Consistent marginals for the spin-1 Ising–Heisenberg cross-coupled ladder

Each cell n ∈ ℤ has spins aₙ and bₙ of length 1 (ħ = 1), and

H = Σₙ [aₙ·aₙ₊₁ + bₙ·bₙ₊₁ + aᶻₙbᶻₙ + 0.5 (aₙ·bₙ₊₁ + bₙ·aₙ₊₁)].

Bound the ground-state energy per cell, e, by requiring a cluster's density matrix to look translation invariant.

Gaps and percentages come from the printed, rounded numbers, unless stated otherwise.

On the consecutive sites a₁, b₁, a₂, b₂, a₃ (written a₁…a₃), sharing each term equally among its copies gives

K = (1/2) (a₁·a₂ + a₂·a₃ + aᶻ₁bᶻ₁ + aᶻ₂bᶻ₂ + a₁·b₂) + b₁·b₂ + (1/4) (b₁·a₂ + b₂·a₃),

whose translates add up to H. The lowest sectors of K begin at −4.1421 for total Sᶻ = 0 (51 states), −3.971 for ±1 (45) and −3.085 for ±2 (30). So e ≥ −4.1421 (bounds are verified and rounded outwards). Averaged over translations, the true state has the same reduced density matrix (marginal) on a₁b₁a₂ and a₂b₂a₃, and minimizing ⟨K⟩ under that condition raises the bound to −4.0610. To see what matters, each row below requires one more operator to have the same mean on all its copies in the cluster. Each was picked for its gain and simplicity, from up to 13 tried at that step.

operator | copies' means in the previous optimal density matrix | e ≥ | part of the full gain so far | lost if only this row is dropped (from unrounded values)
aˣₙbˣₙ + aʸₙbʸₙ | 0.99, 0.82 | −4.0873 | 68% | 37%
(aᶻₙ)² | 0.44, 0.55, 0.44 | −4.0657 | 94% | 13%
(aᶻₙ)²(bᶻₙ)² | 0.282, 0.297 | −4.0648 | 95% | 1%
bˣₙaˣₙ₊₁ + bʸₙaʸₙ₊₁ | −0.889, −0.923 | −4.0638 | 97% | 2%
bₙ·aₙ₊₁ | −0.952, −0.941 | −4.0635 | 97% | 0.7%
aₙ·aₙ₊₁ | −1.361, −1.391 | −4.0631 | 97% | 0.1%
(aᶻₙ)²bˣₙaˣₙ₊₁ + (aᶻₙ)²bʸₙaʸₙ₊₁ | −0.451, −0.442 | −4.0627 | 98% | 0.5%

The multipliers of these conditions add terms that cancel between translates. Rounded, they give the certificate

K′ = 0.5 a₁·a₂ + 0.5 a₂·a₃ + b₁·b₂ + 0.5 aᶻ₁bᶻ₁ + 0.5 aᶻ₂bᶻ₂ + 0.5 a₁·b₂ + 0.2 b₁·a₂ + 0.3 b₂·a₃ + 0.6 (aˣ₁bˣ₁ + aʸ₁bʸ₁) − 0.6 (aˣ₂bˣ₂ + aʸ₂bʸ₂) − 0.1 (aᶻ₁)² + 0.3 (aᶻ₂)² − 0.2 (aᶻ₃)² − 0.1 (aᶻ₁)²(bᶻ₁)² + 0.1 (aᶻ₂)²(bᶻ₂)² + 0.2 (bˣ₁aˣ₂ + bʸ₁aʸ₂) − 0.2 (bˣ₂aˣ₃ + bʸ₂aʸ₃) − 0.1 [(aᶻ₁)²bˣ₁aˣ₂ + (aᶻ₁)²bʸ₁aʸ₂] + 0.1 [(aᶻ₂)²bˣ₂aˣ₃ + (aᶻ₂)²bʸ₂aʸ₃].

The lowest sectors of K′ begin at −4.0644 for total Sᶻ = 0, −4.052 for ±1 and −3.496 for ±2. So e ≥ −4.0644. The last row's −4.0627 uses the multipliers before rounding, and the full −4.0610 uses all the conditions, in separate certificates.

Matrix-product states of bond dimension χ give e ≤ −3.317 (χ = 2), −3.528 (χ = 4), −3.555 (χ = 8), −3.563 (χ = 16) and −3.564 (χ = 32). The best product state found has −3.000, so the correlation energy is about 0.564. The table's three lower bounds impose no condition, equal means for the terms of H, and equal marginals. The gap from the third to −3.564 is given relative to the correlation energy.

best cluster tried of each length | states | no condition | terms of H | marginals | gap | time
a₁…b₂ | 81 | −4.490 | −4.490 | −4.490 | 164% | 0.5 s
a₁…a₃ | 243 | −4.1421 | −4.118 | −4.0610 | 88% | 0.3 s
a₁…b₃ | 729 | −3.874 | −3.812 | −3.757 | 34% | 1 s

Hence −3.757 ≤ e ≤ −3.564. The lower bound comes from the marginals on a₁…b₃, by a separate certificate that is not printed. On a₁…b₃, operators outside H close 22% of the gap left at −3.812.

uncertified mean (a selection) | optimum on 5 spins | on 6 | trial state
aₙ·aₙ₊₁ | −1.368 | −1.325 | −1.265
bₙ·bₙ₊₁ | −1.677 | −1.325 | −1.265
aᶻₙbᶻₙ | −0.052 | −0.098 | −0.045
aₙ·bₙ₊₁ | −0.966 | −1.008 | −0.990
bₙ·aₙ₊₁ | −0.962 | −1.008 | −0.990
aˣₙbˣₙ + aʸₙbʸₙ | 0.907 | 1.016 | 0.976
(aᶻₙ)² | 0.507 | 0.528 | 0.541
(aᶻₙ)²(bᶻₙ)² | 0.294 | 0.283 | 0.294

The optimum has entropy 0.13 bits on a₁…a₃ but 2.39 on a₁b₁a₂, a drop that no translation-invariant state can have. On a₁…b₃ the drop is 2.1 bits.

With coefficient g on O = aₙ·bₙ₊₁ + bₙ·aₙ₊₁, equal marginals within a₁…b₃ and freshly optimized trial states with χ ≤ 16 give:

g | e ≥ | e ≤ | product state | gap | ⟨O⟩ at the optimum | in the trial state
0.25 | −3.358 | −3.135 | −2.500 | 35% | −0.866 | −1.194
0.5 | −3.757 | −3.563 | −3.000 | 34% | −2.017 | −1.982
0.75 | −4.301 | −4.091 | −3.500 | 36% | −2.297 | −2.212
1 | −4.893 | −4.661 | −4.000 | 35% | −2.425 | −2.336
1.5 | −6.146 | −5.866 | −5.000 | 32% | −2.574 | −2.471